Saturation field of competing exchange on a modulated body-centred cubic lattice, J = (0.8, 1, −1, 0.4)

Spins 1/2 sit on an infinite body-centred cubic lattice with a periodic pattern of couplings. Its 3D cell has four sites (A1, A2, B, C), and B(0,0,−1) is B shifted by (0,0,−1) cells. Each cell's 16 bonds form four symmetry classes:
class 1, J₁ = 0.8: A1–B, A1–B(0,0,−1), A1–B(1,1,0), A2–B, A2–B(1,1,0), A2–B(1,1,1) (making sheets)
class 2, J₂ = 1: A1–C(−1,0,0), A1–C(0,1,0), A1–C(0,1,1), A2–C, A2–C(0,0,1), A2–C(1,1,1) (making sheets)
class 3, J₃ = −1: A1–C, A2–C(0,1,1) (making three-site paths)
class 4, J₄ = 0.4: A1–B(0,1,0), A2–B(1,0,0) (making three-site paths)
H = Σ J Sᵢ·Sⱼ − h Σ Sᶻᵢ counts each bond once, with ħ = 1. Bound h*, the least h at which the fully polarized state is a ground state.

Bounds are rounded outwards (lower ones down, upper ones up). Gaps come from the printed bounds.

Let p₁, p₂, p₃, p₄ average the singlet projector Π = 1/4 − S·S by class, and n average ν = 1/2 − Sᶻ. A cell's energy exceeds the polarized state's by −4.8 p₁ − 6p₂ + 2p₃ − 0.8 p₄ + 4hn. Since 0 ≤ Πᵢⱼ ≤ νᵢ + νⱼ, and the antiferromagnetic couplings sum to 5.8 at A1, 5.6 at B and 6 at C, h* ≤ 6.

Give a magnon, or one flipped spin, the amplitudes u = 3, −3, 0, 4 on A1, A2, B, C, changing sign with each step along the first or second axis. A bond's Π is then (Δu)²/2, and by class Σ(Δu)² is 6 × 3² = 54, 6 × 7² = 294, 2 × 1² = 2 and 2 × 3² = 18. So h* ≥ (0.8 × 54 + 294 − 2 + 0.4 × 18)/(2 × 34) = 428/85 > 5.035.

A search for compact bound states of two, three or four magnons found none that beats one magnon.

Spread the coefficients of −4.8 p₁ − 6p₂ + 2p₃ − 0.8 p₄ + 4hn over a cluster to make an operator W, perhaps with added terms whose weights cancel over equivalent places. If W ≥ 0, then summing its symmetry copies shows that no state lies below the polarized one, so h* ≤ h. Here is one of 12 clusters tried with tuned weights, the best trade-off of bound and simplicity in its size range:
I, a square with two of its 22 neighbours: A1, B, A1(0,−1,0), C, A2, A2(−1,−1,−1)
The table has the best h at which a search by Newton's method certified each, to 0.001, with the number of free weights in brackets.
cluster | sites | equal weights | tuned weights | added pair terms | added three-site terms | gap relative to 5.035 | seconds
I | 6 | 5.891 | 5.036 (4) | 5.036 (8) | 5.036 (10) | 0.020% | 0.5

At h = 5.04, number the sites of I from 1 to 6 and share out these weights evenly:
Π, class 1, total −4.8: −2.8 over 1–2; −2 over 2–5, 2–6
Π, class 2, total −6: −2 over 3–4; −4 over 4–5, 4–6
Π, class 3, total 2: 2 over 1–4
Π, class 4, total −0.8: −0.8 over 2–3
ν, A sites, total 10.08: 1.7 over 1; 2.7 over 3; 5.68 over 5, 6
ν, B sites, total 5.04: 5.04 over 2
ν, C sites, total 5.04: 5.04 over 4
With 1 to 6 flipped spins, W's lowest levels are 0.0020, 0.052, 1.9, 4.0, 12, 20. Interval Cholesky factorization proves W ≥ 0.0020 outside the polarized state, where it vanishes, so h* ≤ 5.04. The table's 5.036 comes from a separate certificate at that h, with the weights tuned to seven decimals.

The best upper bound is the table's entry for I with tuned weights, whose certificate isn't printed. So 5.035 ≤ h* ≤ 5.036. The two sides are only 0.001 apart.